Inner projections for two particles in a three-dimensional trap, with Lorentzian repulsion

Two particles in ℝ³ have H = ½(p₁² + p₂² + r₁² + r₂²) + V in oscillator units, with V = 20/(0.25 + r²) at distance r. E is the second level with relative angular momentum 1 (as for polarized fermions) and an unexcited centre of mass.

Bounds are rounded outwards (lower ones down, upper ones up). Gaps come from the printed numbers.

Write the state as f(r) times the free r exp(−r²/4). On f, H = 4 + K + V, and means ⟨…⟩ have the weight r⁴ exp(−r²/2). Here Krᵏ = k rᵏ − k(k + 3) rᵏ⁻², so Kr² = −10 + 2r² and Kr³ = −18r + 3r³. Its levels are 0, 2, 4, 6, 8, … ⟨Krᵏ⟩ = 0 and ⟨r⟩ = μ = (8/3)√(2/π) ≈ 2.127692 give ⟨r²⟩ = 5, ⟨r³⟩ = 6μ, ⟨r⁴⟩ = 35, ⟨r⁵⟩ = 48μ, ⟨r⁶⟩ = 315, ⟨r⁷⟩ = 480μ and ⟨r⁸⟩ = 3465.

Schwarz's inequality gives V ≥ |g⟩⟨g|/⟨g²/V⟩ for any g. Choosing g = (K − ε)f makes this weaker repulsion solvable: it lifts as many of K's levels above ε as the quadratic form G = ⟨fg⟩ + ⟨g²/V⟩ has negative directions. Try f = 1 − (1/5)r², with Kf = 2 − (2/5)r² and 1/V = (0.25 + r²)/20:
⟨f²⟩ = ⟨1 − (2/5)r² + (1/25)r⁴⟩ = 1 − 2 + 7/5 = 2/5
⟨(0.25 + r²)f²⟩ = ⟨1/4 + (9/10)r² − (39/100)r⁴ + (1/25)r⁶⟩ = 1/4 + 9/2 − 273/20 + 63/5 = 37/10.
So G = (37/200)(ε − 2)² − (2/5)(ε − 2), negative from 2.000 to 4.162. K's next level is 4, so this proves only E − 4 ≥ 4.

At ε = 4.94, two of three levels must be lifted:
f = 1 − 0.333r² + 0.0673r³
g = −1.61 − 1.2114r + 0.97902r² − 0.130562r³
⟨fg⟩ ≈ −0.3743
⟨g²/V⟩ ≈ 0.2186;
f = 1 − 0.842r² + 0.233r³
g = 3.48 − 4.194r + 2.47548r² − 0.45202r³
⟨fg⟩ ≈ −0.60767
⟨g²/V⟩ ≈ 0.60647.
G ≈ [[−0.1557, 2.35×10⁻⁵], [2.35×10⁻⁵, −0.00120]] is negative definite, so E − 4 ≥ 4.94. Bazley's projection on 2, 3, 4, 8 and 16 of K's eigenfunctions gives 4.000, 5.060, 5.1149, 5.120839 and 5.1209289.

Building f from the first n of 1, r², r³, …, with Rayleigh–Ritz in the same, encloses E − 4. Gaps are relative to V's shift of this level, about 3.12.
n | lower | upper | gap | time
3 | 4.94 | 5.51 | 18% | 10 ms
4 | 5.108 | 5.133 | 0.80% | 10 ms
6 | 5.12093046 | 5.12093113 | 2.1×10⁻⁵% | 20 ms
8 | 5.120930774 | 5.120930868 | 3.0×10⁻⁶% | 40 ms
So 9.120930774 ≤ E ≤ 9.120930868.